Intermediate Hamiltonians for a Coulomb potential with core polarization

In the continuum in three dimensions, H = −½∇² + V(r) in atomic units, with V(r) = −1/r − 0.5/(r² + 4)². Bound the lowest level E with ℓ = 2, by splitting off a solvable Coulomb Hamiltonian H₀ and projecting the rest on N functions. Errors, in brackets, are relative to the binding energy.

Bounds are rounded outwards (lower ones down, upper ones up), and the Sturmians' κ and Z in the safe direction. Errors come from the printed numbers.

Write H = H₀ + W with W > 0. By Cauchy–Schwarz, W ≥ Σ|i⟩(B⁻¹)ᵢⱼ⟨j| for any N functions, where Bᵢⱼ = ⟨i|1/W|j⟩. Bazley takes H₀'s lowest eigenstates, so the levels are bounded below by those of an N×N matrix, but capped at the first level of H₀ that is left out. Ritz's upper bound uses ⟨i|W|j⟩ in place of B⁻¹. Integrals and eigenvalues are enclosed in interval arithmetic, and errors are measured from the middle of a validated node count's interval. The tables give that matrix's lowest eigenvalue, the cap, and the resulting bounds.

For ℓ = 2, −0.055716957 < E < −0.055716956, and the next level is between −0.031320 and −0.031319. The base potential −1.1/r leaves W = 0.1/r − 0.5/(4 + r²)². H₀'s levels begin −121/1800, −121/3200 and −0.0242, and its first two reduced radial functions are r³e^(−11r/30) and (1 − 11r/120)r³e^(−11r/40). In the first, ⟨1/W⟩ ≈ 96.1665, whose inverse 0.0103986 replaces ⟨W⟩ ≈ 0.0120039. For N = 2, with normalized functions, B ≈ [[96.1665, −30.4848], [−30.4848, 191.207]] and B⁻¹ ≈ [[0.0109522, 0.00174614], [0.00174614, 0.00550833]].
N | matrix's lowest | cap | lower | Ritz | lower, next level
1 | −0.05682 | −121/3200 | −0.0569 (2.1%) | −0.05521 (0.91%) | −0.0379 (21%)
2 | −0.056397 | −0.0242 | −0.05640 (1.2%) | −0.05555 (0.30%) | −0.03218 (2.7%)
3 | −0.0562704 | −121/7200 | −0.05628 (1.0%) | −0.05561 (0.19%) | −0.03190 (1.9%)
4 | −0.056213 | −121/9800 | −0.05622 (0.90%) | −0.055631 (0.15%) | −0.03181 (1.6%)
6 | −0.056162 | −121/16200 | −0.05617 (0.81%) | −0.055647 (0.13%) | −0.03173 (1.3%)

The deeper base −3/r, tuned for N = 6, has the levels −0.5, −9/32 and −0.18. In its lowest state, ⟨1/W⟩ ≈ 1.755802, whose inverse 0.569540 replaces ⟨W⟩ ≈ 0.663200. For N = 2, with normalized functions, B ≈ [[1.755802, −0.5626409], [−0.5626409, 3.502791]] and B⁻¹ ≈ [[0.600447, 0.0964476], [0.0964476, 0.300979]].
N | matrix's lowest | cap | lower | Ritz | lower, next level
1 | 0.0695 | −9/32 | −0.282 (406%) | 0.164 (394%) | −0.282 (800%)
2 | −0.04446 | −0.18 | −0.180 (223%) | −0.0387 (31%) | −0.180 (475%)
3 | −0.055214 | −1/8 | −0.1250 (124%) | −0.05479 (1.7%) | −0.1250 (299%)
4 | −0.05572062 | −9/98 | −0.0919 (65%) | −0.055703 (0.025%) | −0.0919 (193%)
6 | −0.05572329 | −1/18 | −0.0557233 (0.011%) | −0.0557087 (0.015%) | −0.0556 (78%)
The cap sets the lower bound on E at N = 1, 2, 3 and 4.

Bound Coulomb states are not complete, but the Sturmians Sₙ, which are r³ e^(−κr) times Laguerre polynomials orthonormal in the weight 1/r, are. With a base −Z/r, they make H₀ + ½κ² diagonal, with entries κ(n + 3) − Z for n = 0, 1, …. Projecting W on Sₙ/r then proves E ≥ −½κ² if that diagonal plus B⁻¹ is positive, and no omitted entry is negative. Any Z ≥ 1.1 keeps W positive, and Z is taken about as large as the omitted entries allow. The Ritz column uses its own κ, at which −½κ² is its result. For N = 1, κ = 0.3338189 and Z = 1.33 give the entries −0.3285433 and 0.0052756, and B⁻¹ ≈ 0.3285436 lifts the first to 3.0×10⁻⁷. For N = 2, κ = 0.33381749 and Z = 1.66 give the entries −0.65854753, −0.32473004 and 0.00908745. Then B ≈ [[1.5184868495, 0.0031543087912], [0.0031543087912, 1.5197804045]], and the sum [[5.6288×10⁻⁶, −0.0013668], [−0.0013668, 0.33326]] has determinant 7.7×10⁻⁹.
N | κ | Z | lower | Sturmian Ritz | time
1 | 0.3338189 | 1.33 | −0.05571753 (0.0010%) | −0.05571599 (0.0017%) | 0.2 s
2 | 0.33381749 | 1.66 | −0.05571706 (0.00019%) | −0.05571662 (0.00060%) | 0.6 s
From below, one Sturmian beats the best result with six bound states.